Bazley's bounds for two electrons on a 4-sphere

Two electrons on the surface of a 4-sphere in ℝ⁵ have H = −½(∇₁² + ∇₂²) + V, with V = 20/r along the chord r, for unit radius. For a radius of 20 bohr the energy is E/400 hartree. E is the third level of symmetry ¹D°, whose states are functions of r times (x₁y₂ − x₂y₁)(z₁ − z₂) + (x₁z₂ − x₂z₁)(y₁ − y₂).

Bounds are rounded outwards (lower ones down, upper ones up). Gaps and other percentages come from the printed numbers.

Write the state as f(r) times the free state with orbital momenta 1 and 2. On f, H = 7 + K + V, and means ⟨…⟩ have the weight r⁷(4 − r²)² on [0, 2]. Here Krᵏ = ¼k(k + 12) rᵏ − k(k + 6) rᵏ⁻², so Kr² = −16 + 7r² and Kr⁴ = −40r² + 16r⁴. ⟨Krᵏ⟩ = 0 and ⟨r⟩ = 640/429 give ⟨r²⟩ = 16/7, ⟨r³⟩ = 512/143, ⟨r⁴⟩ = 40/7, ⟨r⁵⟩ = 2048/221, ⟨r⁶⟩ = 320/21, ⟨r⁷⟩ = 8192/323, ⟨r⁸⟩ = 128/3 and ⟨r⁹⟩ = 163840/2261.

K has eigenfunctions f₀ = 1, f₁ = 1 − (7/16)r² and f₂ = 1 − r² + (9/40)r⁴, at 0, 7 and 16, and ⟨f₁²⟩ = ⟨1 − (7/8)r² + (49/256)r⁴⟩ = 1 − 2 + 35/32 = 3/32 and ⟨f₂²⟩ = ⟨1 − 2r² + (29/20)r⁴ − (9/20)r⁶ + (81/1600)r⁸⟩ = 1 − 32/7 + 58/7 − 48/7 + 54/25 = 3/175. If P projects on the first n, Schwarz's inequality gives Bazley's V ≥ P(PV⁻¹P)⁻¹P. K plus this smaller operator is an n × n matrix with all other levels untouched, so its levels are lower bounds. V⁻¹ = r/20 needs
⟨f₀|r|f₀⟩ = ⟨r⟩ = 640/429
⟨f₀|r|f₁⟩ = ⟨r − (7/16)r³⟩ = 640/429 − 224/143 = −32/429
⟨f₁|r|f₁⟩ = ⟨r − (7/8)r³ + (49/256)r⁵⟩ = 640/429 − 448/143 + 392/221 = 88/663
⟨f₀|r|f₂⟩ = ⟨r − r³ + (9/40)r⁵⟩ = 640/429 − 512/143 + 2304/1105 = −128/36465
⟨f₁|r|f₂⟩ = ⟨r − (23/16)r³ + (53/80)r⁵ − (63/640)r⁷⟩ = 640/429 − 736/143 + 6784/1105 − 4032/1615 = −1696/138567
⟨f₂|r|f₂⟩ = ⟨r − 2r³ + (29/20)r⁵ − (9/20)r⁷ + (81/1600)r⁹⟩ = 640/429 − 1024/143 + 14848/1105 − 18432/1615 + 41472/11305 = 6016/255255.
Normalized, V⁻¹ ≈ [[0.07459, −0.01218, −0.001340], [−0.01218, 0.07079, −0.01527], [−0.001340, −0.01527, 0.06874]], which is inverted before rounding.
For n = 3, inverting and adding K gives [[13.8398, 2.5623, 0.8389], [2.5623, 22.3113, 3.4501], [0.8389, 3.4501, 31.3297]], with third eigenvalue 32.640. Merging all its eigenvalues, 13.124, 21.716 and 32.640, with the untouched 27, 40, … leaves E − 7 ≥ 27.000.

Rayleigh–Ritz in the same functions gives upper bounds. Here are the bounds on E − 7, with gaps relative to V's shift of this level, about 16.1.
n | lower | upper | gap
3 | 27.000 | 34.291 | 45%
4 | 32.0523 | 32.0550 | 0.017%
8 | 32.05333 | 32.05352 | 0.0012%
16 | 32.0534586 | 32.0534615 | 1.8×10⁻⁵%
32 | 32.053461034 | 32.053461067 | 2.0×10⁻⁷%
The last step divides the gap by (1.8×10⁻⁵)/(2.0×10⁻⁷) ≈ 90 ≈ 2^6.5, and 92% of the rest is the lower bound's, measured from the middle of the final enclosure. Even functions miss the cusp f′(0)/f(0) = 20/7. Inner projections and Rayleigh–Ritz on 8 powers of r, odd ones included (30 ms), give 32.05346106438 ≤ E − 7 ≤ 32.05346106448. Altogether 39.05346106438 ≤ E ≤ 39.05346106448.